18 + 12 unequal charges on the sphere S² with the logarithmic repulsion −ln r

30 classical particles lie on the unit sphere in ℝ³: 18 of kind A with charge q = 1 and 12 of kind B with charge q = 10. A pair at chord distance r has the energy qq′ times −ln r. Enclose the lowest total energy E₀.

Bounds are rounded outwards (lower ones down, upper ones up). Unless stated otherwise, gaps come from the printed bounds.

With t = x·y = 1 − r²/2, two unit charges have f(t) = −½ ln(2 − 2t). The zonal polynomials of S² are P₁ = t, P₂ = (3t² − 1)/2, P₃ = (5t³ − 3t)/2, P₄ = (35t⁴ − 30t² + 3)/8, … By the addition theorem, Σ_ij z_i z_j P_k(t_ij) ≥ 0 for any weights z.

First take z = q. Then any h = Σ c_k P_k ≤ f with c₁, c₂, … ≥ 0 gives E₀ ≥ [19044c₀ − 1218h(1)]/2, as Σq = 138 and Σq² = 1218. That is the Delsarte–Yudin problem for M = 3174/203 ≈ 15.635 equal particles. If their low multipoles vanished, a particle's partners would have Σ t^j = M⟨t^j⟩ − 1, with the uniform average ⟨t^j⟩, that is −1, 4.2118, −1, 2.1271, −1, 1.2336, … The best h of degree m touches f at the nodes t of their Gauss or Radau rule, with weights w, and proves 609 Σ w f. The table uses the unrounded t and w.
m | t (w) | f(t) | lower bound
1 | −0.068 (14.64) | −0.3796 | −3384
2 | −1 (3.6), 0.236 (11.04) | −0.6931, −0.2123 | −2947
3 | −0.618 (7.08), 0.446 (7.56) | −0.5873, −0.05089 | −2764.9
4 | −1 (1.51), −0.378 (7.09), 0.529 (6.03) | −0.6931, −0.5069, 0.02987 | −2717.3
5 | −0.827 (3.38), −0.193 (6.05), 0.567 (5.21) | −0.6479, −0.4347, 0.07242 | −2703.1

A single h touches f at the same t for all pairs, whatever their charges. Instead give pairs of the kinds a and b their own h_ab = c_ab + Σ G_k[a, b] P_k ≤ f. If the matrices G_k are positive semidefinite, each multipole term T_k = ½ Σ_ij q_i q_j G_k[a_i, a_j] P_k(t_ij) is nonnegative, and E is a constant plus Σ_pairs qq′(f − h_ab) + Σ T_k. A certificate of degree 4, checked in interval arithmetic, is
h_AA = −0.23393 + 0.6885 P₁ + 0.3187 P₂ + 0.1847 P₃ + 0.0951 P₄
h_AB = −0.23087 + 0.6581 P₁ + 0.2775 P₂ + 0.1268 P₃ + 0.045 P₄
h_BB = −0.23785 + 0.6291 P₁ + 0.2417 P₂ + 0.0912 P₃ + 0.0233 P₄
The G_k pass an exact positivity test, with determinants 4.0×10⁻⁵, 2.4×10⁻⁵, 0.00077, 0.00019. The constant is qq′c_ab for each pair, less ½q² Σ_k G_k[a, a] for each particle:
E₀ ≥ 153 × (−0.23393) + 2160 × (−0.23087) + 6600 × (−0.23785) − 9 × 1.287 − 600 × 0.9853 = −2707.04349.

Semidefinite programs give the best certificates. The middle columns are the dual optimum's nearest shell with at least 0.05 partners, as t (partners), and are uncertified.
degree | A around A | A around B | B around B | lower bound | seconds
1 | 0.05 (17) | −0.017 (18) | −0.088 (11) | −3382 | 0.06
2 | 0.401 (14.3) | 0.309 (13.27) | 0.205 (8.35) | −2943 | 0.1
4 | 0.771 (11.69) | 0.633 (6.07) | 0.473 (4.92) | −2706.9 | 0.1
6 | 0.889 (7.32) | 0.698 (4.66) | 0.497 (4.52) | −2683.65 | 0.3
9 | 0.922 (4.29) | 0.738 (4.25) | 0.495 (4.43) | −2678.60 | 0.5
15 | 0.948 (1.81) | 0.77 (3.97) | 0.491 (4.25) | −2675.873 | 0.7
24 | 0.95 (1.23) | 0.773 (4.24) | 0.491 (4.06) | −2675.753 | 1.3

The best of 800 numerical descents (point group C1) has its nearest pairs in these ranges (up to four in a row).
pairs | t (partners) | energy of all such pairs
A around A | 0.96 to 0.58 (4.22), 0.5 to −0.04 (5.56), −0.1 to −0.26 (1.33), −0.32 to −0.81 (4.22) | −23.935
A around B | 0.8 to 0.67 (4.08), 0.56 to 0.43 (1.17), 0.34 to −0.32 (7.42), −0.39 to −0.55 (1.33) | −513.328
B around B | 0.53 to 0.47 (3.67), 0.36 (0.17), 0.3 to 0.2 (1.17), −0.2 to −0.64 (4.83) | −2137.849
So −2675.753 ≤ E₀ ≤ −2675.112. Relative to the correlation energy (the 953.6 saved over random positions), the gap is 2.9% with a single h of degree 5, and with matrices 74% at degree 1, 28% at 2, 3.3% at 4, 0.90% at 6, 0.37% at 9, 0.080% at 15 and 0.067% at 24.

From unrounded values, the last gap comes from f − h on BB pairs (15%), T₁₀ (12%), f − h on AB pairs (11%), T₁₁ (9%) and other terms, each no larger (53% in all). In the degree-24 certificate, the top eigenvectors of G₁, G₂, …, times the charges, weight a B 9.35, 8.12, 6.45, 4.54, 2.59, 0.81, −0.6, −1.53 times as much as an A, against the charge ratio 10.